Rydberg blockade on a 16-site patch of the honeycomb lattice, at detuning Δ = 0

16 atoms sit on a triangular grid of spacing 1 (dots are empty):
   1   2   .   .
 .   .   3   .
   .   4   .   .
 5   .   6   .
   7   8   .   9
10   .  11  12
  13  14   .  15
 .   .  16   .
A radius of 1.3 blockades 16 pairs: 1–2, 2–3, 3–4, 4–6, 5–7, 6–8, 7–8, 7–10, 8–11, 9–12, 10–13, 11–12, 11–14, 12–15, 13–14, 14–16. No such pair may be doubly excited. In units of half the Rabi frequency, H = −Σ σˣᵢ − Δk on the allowed configurations, where k counts excited atoms and Δ = 0. Bound the lowest energy E₀.

Bounds, including those on Hψ/ψ, ⟨k⟩ and the cliques' levels, are rounded outwards (lower ones down, upper ones up). Widths come from the printed bounds.

Keeping the blockade only inside the cliques {1,2}, {3,4}, {5,7}, {6,8}, {9,12}, {10,13}, {11}, {14,16}, {15} enlarges the space, which can only lower the energy. Each clique is then a superatom whose drive grows as √size, with lowest level −√2 > −1.415 and −√1 = −1, so E₀ ≥ −7×1.415 − 2×1 = −11.905.

Off-diagonal elements are ≤ 0, so E₀ ≥ min Hψ/ψ for any ψ > 0 (Barta). The N(k) configurations with k excitations leave at most F(k) atoms free to be excited. Take ψ = 0.75ᵏ. Then Hψ/ψ (last column) is lowest for an excited set that leaves the most free:
k | N | such a set | its free atoms | F | −k/0.75 − 0.75F ≥
0 | 1 | {} | {1…16} | 16 | −12
1 | 16 | {1} | {3…16} | 14 | −11.84
2 | 104 | {9,15} | {1…8,10,11,13,14,16} | 13 | −12.42
3 | 357 | {1,9,15} | {3…8,10,11,13,14,16} | 11 | −12.25
4 | 705 | {1,3,9,15} | {5,6,7,8,10,11,13,14,16} | 9 | −12.09
5 | 822 | {1,3,5,9,15} | {6,8,10,11,13,14,16} | 7 | −11.92
6 | 564 | {1,3,5,6,9,15} | {10,11,13,14,16} | 5 | −11.75
7 | 221 | {1,3,6,9,11,15,16} | {5,7,10,13} | 4 | −12.34
8 | 44 | {1,3,5,6,9,11,15,16} | {10,13} | 2 | −12.17
9 | 3 | {1,3,5,6,9,10,11,15,16} | {} | 0 | −12
So this ψ gives E₀ ≥ −12.42. From above, ψ = 0.7ᵏ weights the rows by N×0.49ᵏ ≈ 1, 7.84, 25.0, 42.0, 40.6, 23.2, 7.81, 1.50, 0.146, 0.00489. The unrounded weights give ⟨k⟩ ≥ 3.493, so E₀ ≤ −(2/0.7)⟨k⟩ ≤ −9.98.

Now let ψ be any function of k. Barta gives E₀ ≥ −12.06 if every ratio r(k) = ψ(k+1)/ψ(k) has F(k)r(k) ≤ 12.06 − k/r(k−1). Rounding each down:
  r(0) = 12.06/16 → 0.7537
  r(1) = (12.06 − 1/0.7537)/14 → 0.7666
  r(2) = (12.06 − 2/0.7666)/13 → 0.727
  r(3) = (12.06 − 3/0.727)/11 → 0.7212
  r(4) = (12.06 − 4/0.7212)/9 → 0.7237
  r(5) = (12.06 − 5/0.7237)/7 → 0.7358
  r(6) = (12.06 − 6/0.7358)/5 → 0.7811
  r(7) = (12.06 − 7/0.7811)/4 → 0.7745
  r(8) = (12.06 − 8/0.7745)/2 → 0.8653
and finally 12.06 − 9/0.8653 ≈ 1.7 ≥ 0. This is a tridiagonal eigenproblem with squared off-diagonals (k+1)F(k) = 16, 28, 39, 44, 45, 42, 35, 32, 18. Rayleigh's upper bound replaces F(k) by its mean (k+1)N(k+1)/N(k), giving 16, 2²×104/16 ≈ 26.0, 3²×357/104 ≈ 30.9, 4²×705/357 ≈ 31.6, 5²×822/705 ≈ 29.1, 6²×564/822 ≈ 24.7, 7²×221/564 ≈ 19.2, 8²×44/221 ≈ 12.7, 9²×3/44 ≈ 5.52.

Or each excited atom brings its own factor:
atoms | neighbours | factor | true occupation ≈
1 | 1: {2} | 0.78 | 0.36
5 | 5: {7} | 0.71 | 0.37
9, 15 | 9: {12} | 0.89 | 0.45
16 | 16: {14} | 0.78 | 0.42
2 | 2: {1,3} | 0.62 | 0.11
3 | 3: {2,4} | 0.78 | 0.26
4 | 4: {3,6} | 0.62 | 0.14
6 | 6: {4,8} | 0.78 | 0.26
10 | 10: {7,13} | 0.71 | 0.21
13 | 13: {10,14} | 0.71 | 0.25
7 | 7: {5,8,10} | 0.71 | 0.10
8 | 8: {6,7,11} | 0.62 | 0.11
11 | 11: {8,12,14} | 0.78 | 0.30
12 | 12: {9,11,15} | 0.45 | 0.03
14 | 14: {11,13,16} | 0.62 | 0.06
Of the 2837 configurations, none is worse than the first of these three:
  {2,4,5,8,9,10,14,15} excited, none free: −4/0.62 − 2/0.71 − 2/0.89 ≥ −11.516
  {2,4,5,8,10,14} excited, {9,12,15} free: −4/0.62 − 2/0.71 − 2×0.89 − 0.45 ≥ −11.499
  {1,3,6,9,11,15,16} excited, {5,7,10,13} free: −5/0.78 − 2/0.89 − 4×0.71 ≥ −11.498
So E₀ ≥ −11.516, against −12.42 with one factor.

Barta's and Rayleigh's bounds, each optimized separately, with parameters counted after symmetry and widths relative to the 10.3148 that driving provably gains:
  ψ(k), from the two tridiagonal eigenvalues (9 parameters): [−12.0552, −9.9971], 20%
  a factor per excited atom (15 parameters): [−11.4677, −10.2851], 11%
  × a function of k (23 parameters): [−11.2068, −10.2881], 8.9%
  × a factor per free atom (34 parameters, 0.3 s): [−10.4816, −10.3127], 1.6%
  × pair factors at distance 2 in the blockade graph (48 parameters, 1 s): [−10.4304, −10.3130], 1.1%
  eigenvector (all 2837 configurations): [−10.3149, −10.3148]

Elsewhere ψ(k) gives [−3.64, −3.45] at Δ = −4, [−24.22, −21.06] at Δ = 2 and [−180.90, −180.27] at Δ = 20. For large Δ the ends approach −9Δ − 18/Δ and −9Δ − 5.52/Δ.